A particle in a polyiamond of 43 triangles

·· ▼A ▲B ▼C ▲D ·· ▲E ·· ·· ·· ▲F ·· ▲G ▼H ··
▼I ▲J ▼K ▲L ▼M ▲N ▼O ▲P ▼Q ▲R ▼S ▲T ▼U ▲V ▼W
·· ▼X ▲Y ▼Z ▲a ▼b ▲c ▼d ▲e ▼f ▲g ·· ·· ·· ··
·· ·· ·· ▲h ▼i ▲j ▼k ▲l ▼m ▲n ▼o ·· ·· ·· ··
·· ·· ·· ·· ·· ▼p ·· ▼q ·· ·· ·· ·· ·· ·· ··

These equilateral triangles of side 1 are joined along their common edges. Bound the lowest eigenvalue λ₁ of the continuum −∇² with hard walls. Where is the particle?

Bounds are rounded outwards (lower ones down, upper ones up), and the tabulated levels μ are rounded down. Gaps come from the printed bounds.

The area is 43√3/4, so Faber–Krahn gives λ₁ ≥ 0.9757. Along the three lattice directions, chord lengths ℓ are at most (8, 5, 4) in N; (8, 4, 4) in O and P; (5, 5, 4) in a, b and c. Each chord costs at least π²/ℓ², |∇ψ|² is 2/3 of the three squared derivatives' sum, and no triangle, listed or not, has a smaller Σ1/ℓ² than the first, so λ₁ ≥ (2π²/3)(1/64 + 1/25 + 1/16) ≥ 0.7772.

Crouzeix–Raviart functions are linear on each triangle and match only at edge midpoints. Their lowest level μ obeys μu = 16u − 4s, where s sums u over the other edges of an edge's two triangles. By Collatz–Wielandt, the largest s/u for any positive u on the 50 inner edges bounds μ from below:

edge | u | s | s/u ≤
AB | 12 | 15 + 28 = 43 | 3.584
BC | 15 | 12 + 28 + 15 = 55 | 3.667
BK | 28 | 12 + 15 + 28 + 47 = 102 | 3.643
CD | 15 | 15 + 39 = 54 | 3.600
DM | 39 | 15 + 58 + 69 = 142 | 3.642
EO | 36 | 69 + 61 = 130 | 3.612
FS | 10 | 25 + 11 = 36 | 3.600
GH | 1 | 3 | 3.000
GU | 3 | 1 + 5 + 3 = 9 | 3.000
IJ | 12 | 28 + 15 = 43 | 3.584
JK | 28 | 28 + 12 + 15 + 47 = 102 | 3.643
JX | 15 | 12 + 28 + 15 = 55 | 3.667
KL | 47 | 28 + 28 + 58 + 58 = 172 | 3.660
LM | 58 | 39 + 47 + 58 + 69 = 213 | 3.673
LZ | 58 | 47 + 58 + 39 + 68 = 212 | 3.656
MN | 69 | 39 + 58 + 69 + 87 = 253 | 3.667
NO | 69 | 36 + 69 + 87 + 61 = 253 | 3.667
Nb | 87 | 69 + 69 + 86 + 95 = 319 | 3.667
OP | 61 | 36 + 69 + 45 + 74 = 224 | 3.673
PQ | 45 | 61 + 74 + 30 = 165 | 3.667
Pd | 74 | 61 + 45 + 90 + 76 = 272 | 3.676
QR | 30 | 45 + 25 + 38 = 108 | 3.600
RS | 25 | 10 + 30 + 38 + 11 = 89 | 3.560
Rf | 38 | 30 + 25 + 55 + 29 = 139 | 3.658
ST | 11 | 10 + 25 + 5 = 40 | 3.637
TU | 5 | 3 + 11 + 3 = 17 | 3.400
UV | 3 | 3 + 5 + 1 = 9 | 3.000
VW | 1 | 3 | 3.000
XY | 15 | 15 + 39 = 54 | 3.600
YZ | 39 | 58 + 15 + 68 = 141 | 3.616
Za | 68 | 58 + 39 + 86 + 66 = 249 | 3.662
ab | 86 | 87 + 68 + 66 + 95 = 316 | 3.675
ai | 66 | 68 + 86 + 33 + 54 = 241 | 3.652
bc | 95 | 87 + 86 + 90 + 85 = 348 | 3.664
cd | 90 | 74 + 95 + 85 + 76 = 330 | 3.667
ck | 85 | 95 + 90 + 64 + 63 = 312 | 3.671
de | 76 | 74 + 90 + 55 + 59 = 278 | 3.658
ef | 55 | 38 + 76 + 59 + 29 = 202 | 3.673
em | 59 | 76 + 55 + 51 + 34 = 216 | 3.662
fg | 29 | 38 + 55 + 12 = 105 | 3.621
go | 12 | 29 + 13 = 42 | 3.500
hi | 33 | 66 + 54 = 120 | 3.637
ij | 54 | 66 + 33 + 64 + 33 = 196 | 3.630
jk | 64 | 85 + 54 + 33 + 63 = 235 | 3.672
jp | 33 | 54 + 64 = 118 | 3.576
kl | 63 | 85 + 64 + 51 + 31 = 231 | 3.667
lm | 51 | 59 + 63 + 31 + 34 = 187 | 3.667
lq | 31 | 63 + 51 = 114 | 3.678
mn | 34 | 59 + 51 + 13 = 123 | 3.618
no | 13 | 12 + 34 = 46 | 3.539

So μ ≥ 16 − 4×114/31 = 40/31, from lq. Liu's bound 1/λ₁ ≤ 1/μ + (0.1893h)² allows for what such functions miss on triangles of side h. With h = 1 it gives λ₁ ≥ 1.233. From above, take a continuous piecewise linear ψ with these values on the lattice with h = 1/2, where dots lie on the wall:

     ·   ·   ·   ·   ·       ·               ·       ·   ·   ·
       ·   1   3   3   ·   ·   ·           ·   ·   ·   0   ·
 ·   ·   ·   4   7   6   ·   4   ·   ·   ·   1   ·   0   ·   ·   ·
   ·   1   4   8  11  11  12  11   9   6   3   1   0   0   0   ·
     ·   3   7  11  15  17  18  17  13   8   ·   ·   ·   ·   ·
       ·   3   6  11  17  20  20  17  12   6   ·
         ·   ·   ·  10  16  18  17  13   8   3   ·
               ·   3   8  11  11  10   7   3   ·
             ·   ·   ·   4   ·   4   ·   ·   ·
                       ·   ·   ·   ·
                         ·       ·

With Σψ² = 5831 and Σψψ′ = 15494 over neighbouring pairs, λ₁ ≤ 32(17493 − 15494)/(17493 + 15494) ≤ 1.940. On finer meshes, the same two methods give:

h | edges | μ | lower | upper | gap/upper | time
1/2 | 229 | 1.5791 | 1.557 | 1.928 | 19% | 10 ms
1/4 | 974 | 1.6683 | 1.662 | 1.803 | 7.8% | 20 ms
1/8 | 4012 | 1.7047 | 1.703 | 1.759 | 3.2% | 60 ms
1/16 | 16280 | 1.7196 | 1.719 | 1.742 | 1.3% | 0.8 s (also bounding λ₂ to λ₅)

Given λ₂ ≥ 2.97 from the last mesh, Lehmann–Goerisch with 4685 quartic functions narrows this to 1.73027 ≤ λ₁ ≤ 1.73040.

From the largest down, the probabilities in the best trial state, and in brackets those of the Crouzeix–Raviart eigenvector at h = 1 (both uncertified), are c 12.0% (10.4%), b 11.2% (10.2%), d 10.3% (8.2%), N 6.9% (7.3%), e 6.5% (5.1%), k 6.3% (6.5%), a 6.2% (6.8%), P 5.3% (4.8%), L 3.8% (3.7%), M 3.5% (4.1%), m 3.4% (3.0%), O 3.4% (4.2%) and the other 31 together 21.2% (25.7%).